Electron capture from hydrogen (n = 1) into Si¹³⁺ (n = 9)

An electron in ℝ³ has H = −½Δ − 14/r_A − 1/r_B in atomic units, with A and B fixed R apart. In ξ = (r_A+r_B)/R and η = (r_B−r_A)/R, the level 9lσ of SiH¹⁴⁺ has axial angular momentum m = 0, no node in ξ and 8 nodes in η, and 10mσ has one more in η (the names are those of the united atom). How close do their energies E come for 13 ≤ R ≤ 20?

Bounds are rounded outwards (lower ones down, upper ones up). Percentages and the tables' bounds on the gap come from the printed numbers.

A's n = 9 parabolic state with n₁ = 0, n₂ = 8 has E ≈ −98/81 − 1/R − 54/(7R²) − 3078/(49R³), and B's n = 1 state with n₂ = 0 has E ≈ −1/2 − 14/R. To order 1/R these uncertified curves meet at 13/(115/162) = 18.3, and with all their terms at 17.4. Their combinations have 8 + 0 = 8 or 9 nodes in η.

With E = −2p²/R², 2r_Ar_B(H−E) is the sum of X = −∂(ξ²−1)∂ + p²(ξ²−1) − 15Rξ on ξ > 1 and Y = −∂(1−η²)∂ + p²(1−η²) − 13Rη on |η| < 1. Both levels use X's lowest eigenvalue α, with Y's ninth or tenth β. Those never coincide, so 9lσ and 10mσ can't cross. As α + β grows with p and vanishes at a level, the level is above a trial energy exactly when α + β > 0 there. On Laguerre and Legendre series, X and Y are diagonal plus a sum of squares. Dropping the squares beyond a cut gives exact floors under α and β, and zeroing the coefficients beyond it gives ceilings.
At R = 17.25 and p = 14, 9lσ has α ≤ −240.6 and β ≤ 240.2, so α + β ≤ −0.4, and 10mσ has α ≥ −240.66 and β ≥ 240.89, so α + β ≥ 0.23. In Y, 196.0(1−η²) − 224.3η crests at η = −0.57 with the value 260.2, 20.0 above 9lσ's β ≈ 240.2, so the electron has to tunnel from B to A.

At 17.25, cuts at N Laguerre and L Legendre terms give:
N | L | 9lσ | 10mσ | apart by at least | time
2 | 17 | [−3.77, −1.31] | [−2.59, −1.13] | overlap | 20 ms
2 | 19 | [−2.09, −1.31] | [−1.68, −1.21] | overlap | 20 ms
3 | 21 | [−1.51, −1.31] | [−1.37, −1.28] | overlap | 20 ms
3 | 24 | [−1.3305, −1.3222] | [−1.3173, −1.3118] | 0.0049 | 20 ms
3 | 27 | [−1.3246, −1.3233] | [−1.3146, −1.3129] | 0.0087 | 20 ms
4 | 27 | [−1.3235, −1.3233] | [−1.3131, −1.3130] | 0.0102 | 20 ms

From 13 to 20 the two trade places. The last column has each one's probability (uncertified) of being on B's side of the crest in Y's potential.
R | 9lσ | 10mσ | gap ≤ | on B
13 | [−1.59, −1.58] | [−1.39, −1.38] | 0.21 | 0.88, 0.12
16.5 | [−1.358, −1.357] | [−1.327, −1.326] | 0.032 | 0.90, 0.09
17 | [−1.333, −1.332] | [−1.319, −1.318] | 0.015 | 0.74, 0.25
17.25 | [−1.32341, −1.32340] | [−1.31304, −1.31303] | 0.0104 | 0.39, 0.60
17.5 | [−1.318, −1.317] | [−1.304, −1.303] | 0.015 | 0.11, 0.89
18 | [−1.311, −1.310] | [−1.283, −1.282] | 0.029 | 0.01, 0.98
20 | [−1.294, −1.293] | [−1.204, −1.203] | 0.091 | <0.01, >0.99

A table says nothing between its rows, but the product RE falls as R grows, by the virial theorem. So on a stretch [x, y] the gap is at least (y × 10mσ's floor at y − x × 9lσ's ceiling at x)/y. For instance,
on [18.9, 20], (18.9×1.301 − 20×1.204)/20 ≥ 0.0254;
on [18.22, 18.9], (18.22×1.308 − 18.9×1.245)/18.9 ≥ 0.0159;
on [17.84, 18.22], (17.84×1.312 − 18.22×1.273)/18.22 ≥ 0.0116;
on [17.291, 17.37], (17.291×1.3222 − 17.37×1.309)/17.37 ≥ 0.00718;
on [17.218, 17.291], (17.218×1.3244 − 17.291×1.3118)/17.291 ≥ 0.00700;
on [17.139, 17.218], (17.139×1.3271 − 17.218×1.314)/17.218 ≥ 0.00701;
on [15.1, 16.09], (15.1×1.438 − 16.09×1.334)/16.09 ≥ 0.0155;
on [13, 15.1], (13×1.589 − 15.1×1.35)/15.1 ≥ 0.0180.
15 stretches prove a gap of at least 0.00600, 30 stretches (0.8 s) prove 0.00950, and 62 stretches (1.7 s) prove 0.0102. So the least gap is in [0.0102, 0.0104], which fixes it to 2.0%; its top end is 2.1% of hydrogen's n = 1 binding energy.

The slopes of the two series differ by 13/R² − 15.4/R³ − 188/R⁴ = 0.0384 at R = 17.3. With that, Landau–Zener theory (no bound) gives even odds of capture in one passage at the radial speed π(0.0104)²/(2 ln 2 × 0.0384) = 0.0064.